Be₂⁷⁺ at a bond length of 8, lowest δg state: a short moment bootstrap, with its complete proof

An electron moves around two fixed nuclei on the z axis: A, of charge 4, at z = −4, and B, of charge 4, at z = 4. Its distances are a from A and b from B. E is the lowest level with angular momentum 2 about the z axis. In atomic units, without the constant Coulomb energy between A and B,
  H = −∇²/2 + V, with V = −4/a − 4/b.
A large variational calculation gives a computed E, which guides the searches but is not used in the proofs. The task is to bound E from both sides without a basis set, by a proof that can be checked by hand.

Use the prolate spheroidal coordinates λ = (a + b)/8 and μ = (a − b)/8, and let p = λ² − μ², so that λ ≥ 1, −1 ≤ μ ≤ 1 and V = −2λ/p. The lowest state is unique and has no nodes beyond those that its symmetry forces, so it is χ times a function of λ and μ that is even in μ, where χ = (x + iy)². As ∇²χ = 0, ∇²(χf) = χΔf, where Δf = ∇²f + 2∇χ·∇f/χ. Then
  |∇λ|² = (λ² − 1)/(16p), |∇μ|² = (1 − μ²)/(16p), ∇λ·∇μ = 0, Δλ = 3λ/(8p), Δμ = −3μ/(8p).

Let ψ be the lowest state, ⟨X⟩ the mean of X with weight |ψ|², and g = ∇ ln(ψ/χ). For any function f, ⟨f(H − E)⟩ = 0, which after integrating by parts reads
  ⟨f|g|²/2 + f(V − E) − Δf/4⟩ = 0.
For any vector field Y, integrating by parts gives
  ⟨Y·g + div Y/2⟩ = 0,
where div includes the weight |χ|², so that div(h∇v) = ∇h·∇v + hΔv. Here Y and ∇f must stay bounded near the charges, have no jumps, and grow at most like a power, so that no boundary term is left. The bootstrap keeps a few of these identities, forgets that they come from a wave function, and allows any probability distribution of the configuration and of g that satisfies them. The bound is the lowest energy of any allowed distribution. An identity that this distribution already satisfies can't improve it alone. One that it violates may not either, if other distributions tie with it. To prove a bound, add the identities with multipliers, so that f and Y become sums. Completing the square in g gives
  ⟨f(V − E) − Δf/4 + div Y/2 − |Y|²/(2f)⟩ ≤ 0, provided that f ≥ 0.
So if the function in these brackets is nowhere negative with E₀ in place of E, then (E − E₀)⟨f⟩ ≥ 0, and E ≥ E₀. “Proved” means that this was verified rigorously for all configurations by Bernstein subdivision. Proved bounds are rounded outwards, the window comes from the printed bounds, and its percentage is rounded up. Limits are for ε → 0⁺, and a vanishing probability can still add to a mean that is large there. The distributions are rounded, so they meet even the kept identities only to within about 3% of their terms.

Each round scans a list of 15 simple identities for single additions, taking each f with its matching Y. It also looks for groups, by adding all the identities up to some degree and, if they gain, dropping the least useful in turn. It sets aside additions that gain too little, are numerically doubtful, or would make more than 8 identities in all. Of the rest it keeps the one with the largest estimate of ln(old gap/new gap)/(n + 1), even if another has a better bound. Here n is the number of identities added, and the gap is to the computed E. Any other additions shown are picked afterwards, and only if their bounds are worse and don't nearly tie. The tests on the distributions also come afterwards, and play no part in the choice.

Start with (1) and (2):
  (1) f = 1: ⟨|g|²⟩/2 − 2⟨λ/p⟩ − E = 0.
  (2) Y = ∇λ: ⟨∇λ·g⟩ + 3⟨λ/p⟩/16 = 0.
With f = 1 and Y = 10.7∇λ, E ≥ −3.6 is proved.
The allowed distribution with the lowest energy is about this one (computed), which no wave function has:
  probability 1 at λ = 1.5, μ = 1 (on the axis, 2.0 from B), with g = −10.7∇λ
  probability 4.7ε at λ = 1 + ε, μ = 1 (at B), with g = −10.7∇λ

Round 1. Some of the candidate identities, tested on this distribution with E = −3.6:
  (3) Y = μ∇μ: ⟨μ∇μ·g⟩ + ⟨1/p⟩/32 − 7⟨μ²/p⟩/32 = 0.
    Here the left side is 0 + 0.098 − 0.689 ≈ −0.591.
  (4) Y = μ³∇μ: ⟨μ³∇μ·g⟩ + 3⟨μ²/p⟩/32 − 9⟨μ⁴/p⟩/32 = 0.
    Here the left side is 0 + 0.295 − 0.886 ≈ −0.591.
Adding identities to those kept so far would give (computed):
  (3): E ≥ −1.45
  (4): E ≥ −1.59
Keep (3). With f = 1 and Y = 6∇λ − 6μ∇μ, E ≥ −1.455 is proved.
The allowed distribution with the lowest energy is about this one (computed), which no wave function has:
  probability 1 at λ = 1.283, μ = 0.75 (2.1 from B), with g = −6∇λ + 4.5∇μ

Round 2. Some of the candidate identities, tested on this distribution with E = −1.455:
  (4) as above.
    Here the left side is 0.0479 + 0.0487 − 0.0821 ≈ 0.0145.
  (5) f = λ: ⟨λ|g|²⟩/2 − 3⟨λ/p⟩/32 − 2⟨λ²/p⟩ − E⟨λ⟩ = 0.
    Here the left side is 1.19 − 0.11 − 3.04 + 1.87 ≈ −0.09.
  (6) Y = λ∇λ: ⟨λ∇λ·g⟩ + 7⟨λ²/p⟩/32 − ⟨1/p⟩/32 = 0.
    Here the left side is −0.287 + 0.332 − 0.029 ≈ 0.016.
  (7) Y = μ²∇λ: ⟨μ²∇λ·g⟩ + 3⟨λμ²/p⟩/16 = 0.
    Here the left side is −0.126 + 0.125 ≈ −0.001.
Adding identities to those kept so far would give (computed):
  (4): E ≥ −1.419
  (5) and (6): E ≥ −1.449
  (7): no gain (meaning under about 1% of what is left to gain)
Keep (4). With f = 1 and Y = 5.85∇λ + (2.8μ³ − 7.8μ)∇μ, E ≥ −1.42 is proved.
The allowed distribution with the lowest energy is about this one (computed), which no wave function has:
  probability 0.92 at λ = 1.289, μ = 0.68 (2.4 from B), with g = −5.85∇λ + 4.42∇μ
  probability 0.08 at λ = 1.29, μ = 1 (on the axis, 1.2 from B), with g = −5.85∇λ + 5∇μ

Round 3. Some of the candidate identities, tested on this distribution with E = −1.42:
  (8) f = μ²: ⟨μ²|g|²⟩/2 − ⟨1/p⟩/32 + 7⟨μ²/p⟩/32 − 2⟨λμ²/p⟩ − E⟨μ²⟩ = 0.
    Here the left side is 0.45 − 0.03 + 0.10 − 1.23 + 0.72 ≈ 0.01.
  (7) as above.
    Here the left side is −0.115 + 0.115 ≈ 0.000.
  (9) f = λ²: ⟨λ²|g|²⟩/2 + ⟨1/p⟩/32 − 7⟨λ²/p⟩/32 − 2⟨λ³/p⟩ − E⟨λ²⟩ = 0.
    Here the left side is 1.46 + 0.03 − 0.32 − 3.80 + 2.36 ≈ −0.27.
  (10) Y = λ²∇λ: ⟨λ²∇λ·g⟩ + ⟨λ³/p⟩/4 − ⟨λ/p⟩/16 = 0.
    Here the left side is −0.357 + 0.475 − 0.072 ≈ 0.046.
  (5) as above.
    Here the left side is 1.13 − 0.11 − 2.95 + 1.83 ≈ −0.10.
  (6) as above.
    Here the left side is −0.277 + 0.323 − 0.028 ≈ 0.018.
Adding identities to those kept so far would give (computed):
  (7) and (8): E ≥ −1.404
  (9) and (10): no gain
  (5) and (6): E ≥ −1.418
Keep (7) and (8). Leaving one of them out would give, for example (computed):
  (8) alone: no gain
  (7) alone: no gain
With none left out, the optimum is near f = 1 + 2.6μ² and Y = (5.8 + 15.1μ²)∇λ + (−9.46μ − 6.09μ³)∇μ.
The search goes on, and adds identities in one more round. A short proof is then sought for each round in turn, from the last back, and this is the latest round that gives one. The best bound proved along the way, by Bernstein subdivision, is E ≥ −1.3978, with f = 1 − 0.27λ + 0.06λ² + 1.68μ² and Y = (4.19 + 10μ²)∇λ + (−6.94μ − 3.6μ³)∇μ.

No short proof is found for E₀ = −1.406, so settle for E₀ = −1.41. Try larger and larger scales for the multipliers, rounding them to whole numbers one at a time and optimizing the rest again. The shortest proof found has f = 5 + 13μ² and Y = (29 + 75μ²)∇λ + (−48μ − 30μ³)∇μ. Then
  Δf = 13(1 − 7μ²)/(8p)
  div Y = −3(8 − 29λ − 41μ² − 75λμ² − 45μ⁴)/(8p)
  |Y|² = (29 + 75μ²)²(λ² − 1)/(16p) + (1 − μ²)(−48μ − 30μ³)²/(16p)
  U = f(V − E₀) − Δf/4 + div Y/2 = 0.00125(1128p(5 + 13μ²) − 25(61 + 146λ − 337μ² + 382λμ² − 270μ⁴))/p
No term of f is negative, so it remains to show that 2fU ≥ |Y|². Multiply by D = 400(λ² − μ²), which is positive:
  2DU = −1525 − 3650λ + 5640λ² + 2785μ² − 9550λμ² + 14664λ²μ² − 7914μ⁴
  D|Y|² = −21025 + 21025λ² − 51150μ² + 108750λ²μ² − 126225μ⁴ + 140625λ²μ⁴ − 49500μ⁶ − 22500μ⁸
  N = D(2fU − |Y|²) = 13400 − 18250λ + 7175λ² + 45250μ² − 95200λμ² + 37890λ²μ² + 122860μ⁴ − 124150λμ⁴ + 50007λ²μ⁴ − 53382μ⁶ + 22500μ⁸
N/(Df²) is lowest near λ = 1.3, μ = 0.53, so try simple squares, including some that are small there, along with factors that can't be negative in any configuration, and choose among them by linear programming:
  N = 4(5 − 4λ)²(70 + 596μ² + 775μ⁴) + 423(1 − μ²)²(2 − 7μ²)² + 294(4 − 3λ)² + 41λ²(1 − 3μ²)² + (1 − μ²)(8λ² + 831μ² + 150λμ² + 84μ⁴) + 4 + 6λ + 47μ² + 10λμ² + 38λ²μ⁴ + 1773μ⁸
In the final forms, every term is a product of squares and of factors that are nonnegative in the allowed ranges, so N ≥ 0 everywhere, and E ≥ −1.41.

For an upper bound, try ψ = χP exp(−S), with S = αλ and P a polynomial. With the parameters optimized (computed), a constant polynomial gives −1.2303. Add up to three more terms, one at a time, for as long as each closes at least 5% of the gap to the computed E and leaves the working short.
For the first of them, seven candidates are tried. The best, and a few of those that do clearly worse, would give:
  λ³: −1.2305
  μ⁴: −1.3808
  λ²: −1.2305
  λ: −1.2305
Keep μ⁴.
The other six are tried for the next term, and are listed in the same way:
  λ²: −1.3808
  μ²: −1.3831
  λ²μ²: −1.3829
  λ: −1.3808
Keep μ².
The other five are tried for the next term. The best, λ²μ², would give −1.3831, which gains too little, so it is not kept.

Take S = 23λ/4 and P = 1 + 23μ⁴ + 3μ². By the variational principle E ≤ ⟨WP² + |∇P|²/2⟩/⟨P²⟩, where ⟨X⟩ is now the mean of X with weight |χ|² exp(−2S). Here
  W = V + ΔS/2 − |∇S|²/2 = (529 − 472λ − 529λ²)/(512p)
  P² = 1 + 6μ² + 55μ⁴ + 138μ⁶ + 529μ⁸
  |∇P|²/2 = (9μ² + 267μ⁴ + 1840μ⁶ − 2116μ⁸)/(8p)
The volume element times |χ|² is proportional to (1 − μ²)²(λ² − 1)²(λ² − μ²), with μ from 0 to 1 and λ from 1 to ∞. Every integrand is then a polynomial times exp(−kλ), and the integrals Aₙ of λⁿ exp(−kλ) obey Aₙ = A₀ + nAₙ₋₁/k.
With the exact means, ⟨P²⟩ ≈ 10.3650 and ⟨WP² + |∇P|²/2⟩ ≈ −14.3348, which proves E ≤ −1.3830.

Together, −1.41 ≤ E ≤ −1.3830, a window of 0.027. The continuum for this symmetry starts at 0, so the state is bound, and the window is at most 2.0% of its binding energy.